The third gap of the optical superlattice 10 cos 4x + 10 cos 6x + 10 cos 8x

An atom on the infinite line has H = −d²/dx² + V with V = 10 cos 4x + 10 cos 6x + 10 cos 8x, of period π, in recoil units. Bound the gap between bands 3 and 4.

Bounds are rounded outwards (lower ones down, upper ones up). Percentages, and bounds on the gap for this V, come from the printed numbers.

V is even, so by Floquet theory gap n lies between the levels aₙ and bₙ that grow out of cos nx and sin nx. Here they are a₃ and b₃, of antiperiod π. Subdividing the period proves V ≥ v = −20.8, against −30 from the amplitudes alone.

a₃ is the second level among cos x, cos 3x, cos 5x, …, where
V cos x = 5 cos 3x + 10 cos 5x + 10 cos 7x + 5 cos 9x
V cos 3x = 5 cos x + 5 cos 3x + 5 cos 5x + 5 cos 7x + 5 cos 9x + 5 cos 11x
V cos 5x = 10 cos x + 5 cos 3x + 5 cos 9x + 5 cos 11x + 5 cos 13x
V cos 7x = 10 cos x + 5 cos 3x + 5 cos 11x + 5 cos 13x + 5 cos 15x
Twice the mean of f(H − E)g, for f and g up to cos 7x, is the matrix

  [1 − E, 5, 10, 10]
  [5, 14 − E, 5, 5]
  [10, 5, 25 − E, 0]
  [10, 5, 0, 49 − E]

At E = 11.49 its pivots in Gaussian elimination (exact in sign) are −10.5, 4.89, 3.55 and −0.395. As two are negative, min–max gives a₃ < 11.49. On the omitted waves H − E ≥ q² + v − E, where q ≥ 9 is the wave number. So the Schur complement is at least the matrix minus Σ uuᵀ/(q² + v − E), with u each wave's column of couplings. For the lower bound take E = 11.19:

omitted | u | denominator
cos 9x | (5, 5, 5, 0) | 81 − 20.8 − 11.19 = 49.01
cos 11x | (0, 5, 5, 5) | 121 − 20.8 − 11.19 = 89.01
cos 13x | (0, 0, 5, 5) | 169 − 20.8 − 11.19 = 137.01
cos 15x | (0, 0, 0, 5) | 225 − 20.8 − 11.19 = 193.01

The entries that change are
(1, 1): −10.19 − 25/49.01 ≈ −10.700100
(1, 2): 5 − 25/49.01 ≈ 4.489900
(1, 3): 10 − 25/49.01 ≈ 9.489900
(2, 2): 2.81 − 25/49.01 − 25/89.01 ≈ 2.019033
(2, 3): 5 − 25/49.01 − 25/89.01 ≈ 4.209033
(2, 4): 5 − 25/89.01 ≈ 4.719133
(3, 3): 13.81 − 25/49.01 − 25/89.01 − 25/137.01 ≈ 12.836564
(3, 4): 0 − 25/89.01 − 25/137.01 ≈ −0.463336
(4, 4): 37.81 − 25/89.01 − 25/137.01 − 25/193.01 ≈ 37.217137

The pivots become −10.7, 3.90, 4.06 and 0.0651. As only one is negative, a₃ ≥ 11.19.

b₃ is the second level among sin x, sin 3x, sin 5x, …, where
V sin x = −5 sin 3x + 5 sin 9x
V sin 3x = −5 sin x − 5 sin 3x − 5 sin 5x + 5 sin 7x + 5 sin 9x + 5 sin 11x
V sin 5x = −5 sin 3x + 5 sin 9x + 5 sin 11x + 5 sin 13x
V sin 7x = 5 sin 3x + 5 sin 11x + 5 sin 13x + 5 sin 15x
Up to sin 7x the matrix is

  [1 − E, −5, 0, 0]
  [−5, 4 − E, −5, 5]
  [0, −5, 25 − E, 0]
  [0, 5, 0, 49 − E]

At E = 6.56 its pivots are −5.56, 1.94, 5.53 and −0.615. As two are negative, b₃ < 6.56. For the lower bound take E = 6.33:

omitted | u | denominator
sin 9x | (5, 5, 5, 0) | 81 − 20.8 − 6.33 = 53.87
sin 11x | (0, 5, 5, 5) | 121 − 20.8 − 6.33 = 93.87
sin 13x | (0, 0, 5, 5) | 169 − 20.8 − 6.33 = 141.87
sin 15x | (0, 0, 0, 5) | 225 − 20.8 − 6.33 = 197.87

The entries that change are
(1, 1): −5.33 − 25/53.87 ≈ −5.7941
(1, 2): −5 − 25/53.87 ≈ −5.4641
(1, 3): 0 − 25/53.87 ≈ −0.4641
(2, 2): −2.33 − 25/53.87 − 25/93.87 ≈ −3.0604
(2, 3): −5 − 25/53.87 − 25/93.87 ≈ −5.7304
(2, 4): 5 − 25/93.87 ≈ 4.7337
(3, 3): 18.67 − 25/53.87 − 25/93.87 − 25/141.87 ≈ 17.7634
(3, 4): 0 − 25/93.87 − 25/141.87 ≈ −0.4425
(4, 4): 42.67 − 25/93.87 − 25/141.87 − 25/197.87 ≈ 42.1011

The pivots become −5.79, 2.09, 4.41 and 1.26. As only one is negative, b₃ ≥ 6.33.

So 4.63 ≤ a₃ − b₃ ≤ 5.16. With other numbers of waves in each sector:

waves | b₃ | a₃ | uncertainty/gap | time
2 | [2.5, 7.8] | [4, 16] | 354% | 2 ms
3 | [6.03, 6.88] | [10.5, 12.2] | 52% | 2 ms
4 | [6.33, 6.56] | [11.19, 11.49] | 11% | 2 ms
5 | [6.34, 6.54] | [11.24, 11.36] | 6.6% | 2 ms
6 | [6.3771, 6.3819] | [11.251, 11.301] | 1.1% | 4 ms
7 | [6.3773, 6.3800] | [11.2578, 11.2629] | 0.16% | 3 ms
8 | [6.37761, 6.37802] | [11.25826, 11.25856] | 0.015% | 2 ms
9 | [6.37763, 6.37774] | [11.258279, 11.258309] | 0.0029% | 2 ms
10 | [6.3776387, 6.3776400] | [11.258279, 11.258308] | 0.00062% | 2 ms

The gap therefore lies in [4.8806390, 4.8806693].

Perturbatively, a₃ − b₃ is about twice the amplitude for scattering from wave number −3 to 3. Keeping only forward steps:
−3 → 3: 5
Twice that is about 10.0, which is 2.05 times the true value.

Changing one amplitude:

amplitude of cos 8x | a₃ − b₃
−10 | [8.47, 8.48]
0 | [6.33, 6.34]
5 | [5.52, 5.53]
10 | [4.88, 4.89]
20 | [3.86, 3.87]
30 | [2.97, 2.98]